Raising a 2-RDM bound without knowing the answer: 7 electrons in 6 orbitals of the radical [CH2]O[SiH3] with its C–O bond stretched to 3.00 Å

The radical CH₅OSi (SMILES [CH2]O[SiH3]), with its C–O bond stretched from 1.33 to 3.00 Å. Bond lengths in Å: C–H5 1.07. We keep 7 electrons in 6 atom-centred combinations of ROHF/cc-pVDZ orbitals of the doublet, and freeze the other 26. They are 1 = sp(C→H5), 2 = s(H5), 3 = p(C→O), 4 = p(O→C), 5 = pz(O), 6 = pz(C).

H = Σ h_pq E_pq + ½ Σ (pq|rs)(E_pq E_rs − δ_qr E_ps), where E_pq = a_p†a_q + b_p†b_q, and a and b annihilate up and down electrons. Our bounds are for this finite model, defined by these rounded integrals, with h_pq = h_qp, (pq|rs) = (qp|rs) = (rs|pq) and all others zero. All energies are in millihartree.
h11 = −2605, h22 = −2008, h33 = −2376, h44 = −2624, h55 = −2616, h66 = −2290, h12 = −436, h13 = −90, h14 = 15, h23 = 43, h24 = 3, h34 = 26, h56 = 2
(11|11) = 824, (11|22) = 509, (11|33) = 578, (11|44) = 180, (11|55) = 165, (11|66) = 600, (22|22) = 805, (22|33) = 357, (22|44) = 147, (22|55) = 138, (22|66) = 378, (33|33) = 593, (33|44) = 215, (33|55) = 197, (33|66) = 518, (44|44) = 689, (44|55) = 636, (44|66) = 180, (55|55) = 719, (55|66) = 167, (66|66) = 583
(12|12) = 14, (13|13) = 66, (14|14) = 1, (16|16) = 77, (23|23) = 9, (26|26) = 6, (34|34) = 4, (35|35) = 1, (36|36) = 33, (45|45) = 34
(11|12) = 11, (11|13) = −7, (11|14) = −7, (11|23) = −3, (11|24) = −1, (11|34) = −25, (11|56) = −1, (22|12) = 23, (22|13) = −18, (22|14) = −2, (22|23) = −32, (22|24) = −5, (22|34) = −10, (33|12) = −8, (33|13) = 18, (33|14) = −5, (33|23) = 16, (33|24) = 1, (33|34) = −17, (44|12) = −1, (44|13) = 13, (44|14) = −3, (44|23) = 6, (44|24) = 1, (44|34) = −14, (44|56) = −2, (55|12) = −1, (55|13) = 11, (55|14) = −2, (55|23) = 6, (55|24) = 1, (55|34) = −13, (55|56) = −2, (66|12) = −4, (66|13) = −7, (66|14) = −2, (66|23) = 9, (66|34) = −17, (66|56) = −1
(12|13) = −3, (12|23) = −5, (12|34) = 1, (13|14) = −7, (13|23) = 3, (13|24) = 1, (13|34) = 1, (16|26) = 6, (16|36) = 12, (16|45) = 1, (16|46) = 1, (26|36) = 2, (35|45) = −1, (36|45) = 1, (36|46) = −1

We want a good lower bound on the energy E of the lowest doublet, and will compare with a trial state only at the end. The variational 2-RDM (two-electron reduced density matrix) lower bound, or bootstrap, is a semidefinite program. Its unknowns are the one- and two-body moments (expectation values), and it minimizes ⟨H⟩ under conditions that the true state meets. The moments that it finds, the minimizer, need not be those of any state. They can be taken real, and averaged over spin rotations and the changes of orbitals' signs that leave H unchanged. For an open shell, averaging over rotations makes the program smaller but the bound weaker. We start with the sum rules ⟨N⟩ = 7, ⟨E_pq N⟩ = 7⟨E_pq⟩ and ⟨S²⟩ = ¾, and with ⟨O†O⟩ ≥ 0 for every O that removes two electrons (the P condition), adds two (Q) or moves one (G). At each step we try further conditions, going on to larger ones, up to a limit, if none gains much. We shortlist them by their results, and from that list keep the cheapest that gains at least half as much as the best.

For orbital 1, say, α1 = a1†a1, β1 = b1†b1, α1′ = 1 − α1, n1 = E11, m1 = 2 − n1, q1 = n1 − 1, S1 is its spin, and z1 and s1 project on zero and single occupation. Numbers are computed in floating point unless they are called proved. Proved bounds are rounded outwards. Unproved energies and gains can be off by 1 in their last digit, as we round them so that they add up. Working uses the printed numbers, an expectation value given without working uses the unrounded moments, and a 0 may be a small number rounded.

Step 1. P, Q and G give −11089.840. We show a few of the moments, rounded, in units of 10⁻⁴.
moment | meaning | minimizer
q1 | excess electrons in sp(C→H5) | 1363
q2 | excess electrons in s(H5) | −1183
q4 | excess electrons in p(O→C) | 1083
q1q2 | excess electrons in sp(C→H5) times excess electrons in s(H5) | −4076
q3q4 | excess electrons in p(C→O) times excess electrons in p(O→C) | −1267
q1q3 | excess electrons in sp(C→H5) times excess electrons in p(C→O) | −491
S3·S4 | spin correlation of p(C→O) and p(O→C) | −6152
S1·S2 | spin correlation of sp(C→H5) and s(H5) | −4279
S4·S6 | spin correlation of p(O→C) and pz(C) | −2148
E21 | an electron from sp(C→H5) to s(H5) | 9551
E12E43 | electrons from s(H5) to sp(C→H5) and from p(C→O) to p(O→C) | 6096
E43 | an electron from p(C→O) to p(O→C) | 5660

Erdahl's T1 condition is ⟨O†O + OO†⟩ ≥ 0 for any sum O of products of three annihilators. The three-body terms cancel. T2 is like T1, but for products of a creator followed by two annihilators. The negative eigenvalues of the whole T1 matrix, over spin orbitals, add up to −2425 in those units, with most weight on products of the orbitals 346 (39%), 126 (9%), 123 (4%) and 124 (4%). Those of T2 add up to −11853, led by 3†36 (10%), 3†34 (10%), 6†34 (8%) and 4†34 (6%).

To find the numbered tests, we scan thousands of simple inequalities at the minimizer, and pick a few that it breaks, favouring short ones with a large estimated gain.

(1) W = 3 S3·S4 − 5 S3·S6 vanishes unless p(C→O) has an unpaired electron. If only orbital 4 has one too, W ≥ −9/4, and if only 6 has, W ≥ −5/4. If both have, W is −½ in the quartet and −3 or 4 in the doublets. So W ≥ −3 s3.
⟨3 s3 + 3 S3·S4 − 5 S3·S6⟩ = 3(8522) + 3(−6152) − 5(1944) = −2610, which is impossible.

(2) This tests the spins and occupations of p(C→O), p(O→C) and pz(C) with the T1 operators u = a3a4b6 and v = b3a4a6, writing (u,v) for ⟨u†v + vu†⟩.
(u,u) = ⟨α3α4β6 + α3′α4′β6′⟩ = ⟨1 − α3 − α4 − β6 + α3α4 + α3β6 + α4β6⟩ = 10000 − 4463 − 5541 − 4945 + 135 + 1540 + 3468 = 194
(v,v) = ⟨β3α4α6 + β3′α4′α6′⟩ = ⟨1 − β3 − α4 − α6 + β3α4 + β3α6 + α4α6⟩ = 10000 − 4463 − 5541 − 4945 + 4236 + 1540 + 2036 = 2863
(u,v) = ⟨−a3†b6†b3a6⟩ = 1296
For O = 2u − v, (O,O) = 4(194) + 2863 − 4(1296) = −1545, which is impossible.

Braces limit O to some orbitals. Three sets in braces give the orbitals for each of O's three factors. Doublet or quartet limits O to that spin. We can ask that a few orbitals have a positive reduced density matrix, with only the electron numbers and spins that the other orbitals can complete. Its higher moments are new unknowns, shared with any other condition on those orbitals.
A condition's cost is its number of Lagrange multipliers: one for an equation or inequality, and r(r + 1)/2 for each spin block with r rows, which makes 2034 for P, Q and G. Its least eigenvalue is that of its matrix at the current minimizer, in the moments' units, with a row for each distinct product of operators. Its gain is the rise in the bound when we add it and solve again. A density matrix has a row for each allowed state. Higher moments are chosen to make the least eigenvalue as large as possible, even where kept conditions share them.
To search for good orbitals for a type of condition, we estimate the gains of many choices, solve with up to three of the most promising, and list the best. Other candidates may just take the orbitals of a numbered test. In all we solve with 16 conditions, and list 8.
condition | cost | least eigenvalue | gain
(1) alone | 1 | – | 2.160
T1 on {3}{4}{6} | 4 | −380 | 2.037
quartet T1 on {1,2,3,6} | 10 | −18 | 0.290
T2 on {6}†{4}{1,2,3,4} | 34 | −455 | 2.106
T1 on {3,4,6} | 37 | −389 | 2.535
T2 on {1,3} | 39 | 790 | 0.000
density matrix of {3,4,6} | 104 | −48 | 3.103
T1 on {6}{1,2,3}{1,2,4} | 126 | −476 | 4.915
We keep T1 on {3,4,6}, and the bound rises to −11087.305.

Step 2. The unit is now 10⁻³. From here on we mostly pick moments that have changed a lot, or that a test below depends on.
moment | meaning | last minimizer | minimizer
m5q6 | holes in pz(O) times excess electrons in pz(C) | 8 | 11
S2·S6 | spin correlation of s(H5) and pz(C) | −65 | −60
S3·S4 | spin correlation of p(C→O) and p(O→C) | −615 | −551
S4·S6 | spin correlation of p(O→C) and pz(C) | −215 | −276
E32 | an electron from s(H5) to p(C→O) | −113 | −118

The negative eigenvalues of T1 add up to −146, led by 126 (16%), 346 (16%), 124 (9%) and 334 (7%). Those of T2 add up to −598, led by 6†34 (5%), 3†12 (4%), 3†36 (4%) and 4†12 (4%).

(3) This tests the amplitude for moving an electron from sp(C→H5) to p(C→O) with the T1 operators u = a1a2b6, v = b1a2a6 and w = a2b3a6.
(u,u) = ⟨α1α2β6 + α1′α2′β6′⟩ = ⟨1 − α1 − α2 − β6 + α1α2 + α1β6 + α2β6⟩ = 5
(v,v) = ⟨β1α2α6 + β1′α2′α6′⟩ = ⟨1 − β1 − α2 − α6 + β1α2 + β1α6 + α2α6⟩ = 250
(w,w) = ⟨α2β3α6 + α2′β3′α6′⟩ = ⟨1 − α2 − β3 − α6 + α2β3 + α2α6 + β3α6⟩ = 187
(u,v) = ⟨−a1†b6†b1a6⟩ = 41
(u,w) = ⟨a6†b3†b6a1⟩ = −18
(v,w) = ⟨b3†b1 − b3†b1α2 − b3†b1α6⟩ = 15
For O = 12u − 2v + w, (O,O) = 144(5) + 4(250) + 187 − 48(41) + 24(−18) − 4(15) = −553, which is impossible.

(4) X = m5 − q6, or 3 less the electrons in pz(O) and pz(C), takes integer values, so X² ≥ X.
⟨X⟩ = ⟨m5 − q6⟩ = 16 − (−7) = 23
⟨X²⟩ = ⟨1 + m5 + 2 z5 − s6 − 2 m5q6⟩ = 1000 + 16 + 2(0) − 990 − 2(11) = 4
⟨½X(X − 1)⟩ = ½(4) − ½(23) = −9.5, which is impossible.

We solve with 13 conditions, and list 8.
condition | cost | least eigenvalue | gain
(4) alone | 1 | – | 0.115
(3) alone | 1 | – | 0.651
(3) with any coefficients | 6 | −3.8 | 0.691
T2 on {1,2} | 39 | 0.54 | 0.000
T2 on {1,2}†{6}{1,2} | 46 | −7.0 | 1.103
T1 on {6}{2,4}{1,2,3} | 81 | −10 | 1.706
quartet T1 | 210 | −2.9 | 0.443
T1 on {1,2,3,6} | 220 | −6.6 | 3.244
We keep T1 on {6}{2,4}{1,2,3}, and the bound rises to −11085.599.

Step 3. The unit is now 10⁻⁴.
moment | meaning | last minimizer | minimizer
q1q2 | excess electrons in sp(C→H5) times excess electrons in s(H5) | −4063 | −4105
S1·S6 | spin correlation of sp(C→H5) and pz(C) | 610 | 518
S2·S3 | spin correlation of s(H5) and p(C→O) | −419 | −361
E21 | an electron from sp(C→H5) to s(H5) | 9546 | 9570
E31 | an electron from sp(C→H5) to p(C→O) | 762 | 872

The negative eigenvalues of T1 add up to −1218, led by 126 (12%), 124 (9%), 123 (8%) and 346 (7%). Those of T2 add up to −4583, led by 3†12 (5%), 4†12 (5%), 1†12 (4%) and 2†12 (3%).

(5) This tests the amplitude for moving an electron from sp(C→H5) to p(C→O) with the T1 operators u = a1a2a6, v = a2a3a6 and w = a1a3a6.
(u,u) = ⟨α1α2α6 + α1′α2′α6′⟩ = ⟨1 − α1 − α2 − α6 + α1α2 + α1α6 + α2α6⟩ = 49
(v,v) = ⟨α2α3α6 + α2′α3′α6′⟩ = ⟨1 − α2 − α3 − α6 + α2α3 + α2α6 + α3α6⟩ = 2870
(w,w) = ⟨α1α3α6 + α1′α3′α6′⟩ = ⟨1 − α1 − α3 − α6 + α1α3 + α1α6 + α3α6⟩ = 3266
(u,v) = ⟨a3†a1 − a3†a1α2 − a3†a1α6⟩ = −315
(u,w) = ⟨−a3†a2 + a3†a2α1 + a3†a2α6⟩ = −297
(v,w) = ⟨−a2†a1 + a2†a1α3 + a2†a1α6⟩ = −304
For O = 14u + 2v + w, (O,O) = 196(49) + 4(2870) + 3266 + 56(−315) + 28(−297) + 4(−304) = −2822, which is impossible.

We solve with 13 conditions, and list 7.
condition | cost | least eigenvalue | gain
(5) with any coefficients | 6 | −19 | 0.538
T1 on {1,2,3} | 37 | −26 | 0.463
T2 on {1,2} | 39 | 4.2 | 0.000
quartet T1 | 210 | −21 | 0.725
T1 on {1,2,3,6} | 220 | −32 | 2.202
T1 on {1,2}{1,3,6}{2,3,4,6} | 480 | −46 | 3.082
T2 on {1,2,3,4}†{6}{1,2,3,6} | 484 | −57 | 1.824
The last addition has raised the gain of quartet T1 from 0.443 to 0.725. We keep T1 on {1,2,3,6}, and the bound rises to −11083.397.

Step 4.
moment | meaning | last minimizer | minimizer
S1·S6 | spin correlation of sp(C→H5) and pz(C) | 518 | 453
S2·S6 | spin correlation of s(H5) and pz(C) | −553 | −458
S3·S5 | spin correlation of p(C→O) and pz(O) | 7 | 21
E32 | an electron from s(H5) to p(C→O) | −1113 | −1148
E43q1 | an electron from p(C→O) to p(O→C), times excess electrons in sp(C→H5) | 1055 | 938

The negative eigenvalues of T1 add up to −1052, led by 124 (13%), 566 (9%), 123 (8%) and 346 (8%). Those of T2 add up to −4097, led by 4†46 (8%), 4†34 (4%), 3†36 (3%) and 3†12 (3%).

(6) This tests the amplitude for moving an electron from sp(C→H5) to p(C→O) with the T1 operators u = a1a2a3, v = a1a2a4 and w = a2a3a4.
(u,u) = ⟨α1α2α3 + α1′α2′α3′⟩ = ⟨1 − α1 − α2 − α3 + α1α2 + α1α3 + α2α3⟩ = 0
(v,v) = ⟨α1α2α4 + α1′α2′α4′⟩ = ⟨1 − α1 − α2 − α4 + α1α2 + α1α4 + α2α4⟩ = 20
(w,w) = ⟨α2α3α4 + α2′α3′α4′⟩ = ⟨1 − α2 − α3 − α4 + α2α3 + α2α4 + α3α4⟩ = 312
(u,v) = ⟨−a4†a3 + a4†a3α1 + a4†a3α2⟩ = −21
(u,w) = ⟨−a4†a1 + a4†a1α2 + a4†a1α3⟩ = −7
(v,w) = ⟨a3†a1 − a3†a1α2 − a3†a1α4⟩ = −96
For O = 3u + 3v + w, (O,O) = 9(0) + 9(20) + 312 + 18(−21) + 6(−7) + 6(−96) = −504, which is impossible.

(7) While pz(O) holds one electron, the other orbitals have spin 0 or 1, to make ½ in all. Then S5·S = ½(S² + S5² − (S − S5)²) is ¾ or −¼. So S5·S ≤ ¾ s5.
⟨S5·S⟩ = ⟨¾ s5 + S1·S5 + S2·S5 + S3·S5 + S4·S5 + S5·S6⟩ = ¾(165) + 19 + 10 + 21 + 0 + 17 ≈ 191
⟨¾ s5 − S5·S⟩ = ¾(165) − 191 ≈ −67, which is impossible.

T2′ extends T2 by letting each of its two squares add its own single annihilators, on any of the same orbitals, to O.
We solve with 23 conditions, and list 12. From a long list like this one we also drop some at random, but never the best of all.
condition | cost | least eigenvalue | gain
(7) alone | 1 | – | 0.062
(6) with any coefficients | 6 | −27 | 0.149
(7) for every choice of orbitals | 6 | – | 0.062
T2 on {1,2,3,4}†{1,2}{1,2} | 146 | −13 | 0.138
T1 on {3,4}{1,2,3}{1,2,4} | 181 | −79 | 1.109
quartet T1 | 210 | −30 | 0.304
T1 on {1,2,3,4} | 220 | −79 | 1.238
T1 on {1,2,3,4,6} | 875 | −80 | 1.448
T1 on {1,2,3}{2,3,4,6}{1,2,3,4,5} | 1730 | −80 | 1.496
T2′ on {1,2,3,4}†{2,3}{1,2,3,4} | 1806 | −64 | 1.008
quartet T2 on {2,3,4,6}†{1,3,4,5,6}{2,3,4,5,6} | 1830 | −141 | 0.501
all of T1 | 2695 | −82 | 1.651
We keep T1 on {3,4}{1,2,3}{1,2,4}, and the bound rises to −11082.288.

Step 5.
moment | meaning | last minimizer | minimizer
s6 | pz(C) singly occupied | 9942 | 9966
m5q6 | holes in pz(O) times excess electrons in pz(C) | 80 | −7
q4q6 | excess electrons in p(O→C) times excess electrons in pz(C) | 60 | −6
S2·S6 | spin correlation of s(H5) and pz(C) | −458 | −405
E21 | an electron from sp(C→H5) to s(H5) | 9577 | 9590

The negative eigenvalues of T1 add up to −639, led by 466 (14%), 346 (12%), 566 (12%) and 125 (10%). Those of T2 add up to −3070, led by 4†46 (6%), 3†36 (3%), 3†46 (3%) and 6†12 (3%).

(8) This tests the amplitude for moving two electrons from p(C→O) and pz(O) to p(O→C) and pz(C) with the T1 operators u = a4a6b6, v = a3a6b6, w = a3a5b6 and x = a3b5a6.
(u,u) = ⟨α4α6β6 + α4′α6′β6′⟩ = ⟨1 − α4 − α6 − β6 + α4α6 + α4β6 + α6β6⟩ = 14
(v,v) = ⟨α3α6β6 + α3′α6′β6′⟩ = ⟨1 − α3 − α6 − β6 + α3α6 + α3β6 + α6β6⟩ = 7
(w,w) = ⟨α3α5β6 + α3′α5′β6′⟩ = ⟨α5′ − α3α5′ + α3β6 − α5′β6⟩ = 1575
(x,x) = ⟨α3β5α6 + α3′β5′α6′⟩ = ⟨β5′ − α3β5′ + α3α6 − β5′α6⟩ = 2839
(u,v) = ⟨−a4†a3 + a4†a3α6 + a4†a3β6⟩ = −9
(u,w) = ⟨a4†a6†a5a3⟩ = 177
(u,x) = ⟨−a4†b6†b5a3⟩ = −267
(v,w) = ⟨−a6†a5 + a6†a5α3 + a6†a5β6⟩ = 19
(v,x) = ⟨b6†b5 − b6†b5α3 − b6†b5α6⟩ = −32
(w,x) = ⟨−a5†b6†b5a6⟩ = 1
For O = 12u + 4v − w + x, (O,O) = 144(14) + 16(7) + 1575 + 2839 + 96(−9) − 24(177) + 24(−267) − 8(19) + 8(−32) − 2(1) = −5388, which is impossible.

We solve with 12 conditions, and list 8.
condition | cost | least eigenvalue | gain
(8) with any coefficients | 10 | −35 | 0.096
T1 on {6}{3,4}{5,6} | 24 | −40 | 0.101
T2 on {1,2,3,4}†{1,2}{1,2,3,4} | 1386 | −16 | 0.190
density matrices of {1,2,3,4} and {1,2,3,6} | 1692 | −0.59 | 1.213
T2 on {1,2,3,4} | 2380 | −20 | 0.247
all of T1 | 2695 | −74 | 0.542
quartet T2 | 4095 | −86 | 0.389
T2 on {1,2,3,4,6}†{2,3,4,6}{1,2,3,4,6} | 8535 | −73 | 0.643
We keep the density matrices of {1,2,3,4} and {1,2,3,6}, and the bound rises to −11081.075.

Step 6.
moment | meaning | last minimizer | minimizer
s6 | pz(C) singly occupied | 9966 | 9987
S1·S4 | spin correlation of sp(C→H5) and p(O→C) | −376 | −312
S2·S4 | spin correlation of s(H5) and p(O→C) | 226 | 173
E21 | an electron from sp(C→H5) to s(H5) | 9590 | 9600
E65q3 | an electron from pz(O) to pz(C), times excess electrons in p(C→O) | −240 | −215

The negative eigenvalues of T1 add up to −273, led by 346 (25%), 466 (23%), 566 (13%) and 335 (9%). Those of T2 add up to −994, led by 4†46 (12%), 6†34 (8%), 3†36 (7%) and 3†46 (7%).

(9) This tests the amplitude for moving two electrons from p(C→O) and pz(O) to p(O→C) and pz(C) with the T1 operators u = a4a6b6, v = a3a6b6 and w = a3b5a6.
(u,u) = ⟨α4α6β6 + α4′α6′β6′⟩ = ⟨1 − α4 − α6 − β6 + α4α6 + α4β6 + α6β6⟩ = 11
(v,v) = ⟨α3α6β6 + α3′α6′β6′⟩ = ⟨1 − α3 − α6 − β6 + α3α6 + α3β6 + α6β6⟩ = 1
(w,w) = ⟨α3β5α6 + α3′β5′α6′⟩ = ⟨β5′ − α3β5′ + α3α6 − β5′α6⟩ = 2849
(u,v) = ⟨−a4†a3 + a4†a3α6 + a4†a3β6⟩ = −3
(u,w) = ⟨−a4†b6†b5a3⟩ = −242
(v,w) = ⟨b6†b5 − b6†b5α3 − b6†b5α6⟩ = −25
For O = 14u + 6v + w, (O,O) = 196(11) + 36(1) + 2849 + 168(−3) + 28(−242) + 12(−25) = −2539, which is impossible.

condition | cost | least eigenvalue | gain
(9) alone | 1 | – | 0.046
density matrices of {1,4,6}, {3,4,6}, {3,5,6} and {4,5,6} | 416 | −3.8 | 0.157
all of T1 | 2695 | −65 | 0.189
quartet T2 on {1,2,3,4,5}†{1,3,4,5,6}{2,3,4,5,6} | 2850 | −56 | 0.116
T2 on {1,3,4,5,6} | 9150 | −64 | 0.157
T2 on {1,2,3,4,5,6}†{1,3,4,6}{1,3,4,5,6} | 12270 | −65 | 0.176
all of T2 | 27531 | −76 | 0.284
We keep the density matrices of {1,4,6}, {3,4,6}, {3,5,6} and {4,5,6}, and the bound rises to −11080.918.

We stop here, as the conditions' gains have become small next to their total so far.

How much is still missing? The bound has risen by 8.922, while the sum of T2's negative eigenvalues, in units of 10⁻⁴, has gone from −11853 to −330. But that sum can't see what T2 itself misses, so a small one doesn't mean a small gap. To know, we need an upper bound.
A configuration lists the number of electrons in each orbital. The upper bound comes from a trial state, here the lowest doublet eigenvector, at −11080.658. Its main configurations, with their weights rounded down, are 111121 49.9%, 201121 22.9%, 021121 13.2%, 110221 5.7%, 200221 3.7%, 210121 1.2%. So the gap was 9.182 and is now 0.260, with 97% of it closed.

These six additions cost 2627. Leaving out each addition in turn would lose 0.000, 0.016, 0.000, 0.000, 1.199 and 0.157. So T1 on {1,2,3,6}, for one, could now be dropped. For comparison, P, Q and G would leave 1.088 with all of T1 at a cost of 2695, or 0.104 with all of T2′ at a cost of 30201.

For the member of the multiplet with Sz = S, which S₊ annihilates, instead of the average over rotations, P, Q and G alone would cost 5772 and leave an energy gap of 3.363.

For the conditions that we kept, the Lagrange multipliers write H as a constant plus terms with nonnegative expectation values (a sum-of-squares certificate, too long to print). Rounding them and the trial state, checking in exact arithmetic and rounding the result outwards proves −11080.918 ≤ E ≤ −11080.657.
Evaluating the certificate in the trial state shows where the remaining gap is, rounded so as to add up: 0.014 in Q, 0.147 in G, 0.028 in T1 on {6}{2,4}{1,2,3}, 0.030 in the density matrices of {1,2,3,4} and {1,2,3,6} and 0.041 in the density matrices of {1,4,6}, {3,4,6}, {3,5,6} and {4,5,6}. The other conditions have under 0.001 each.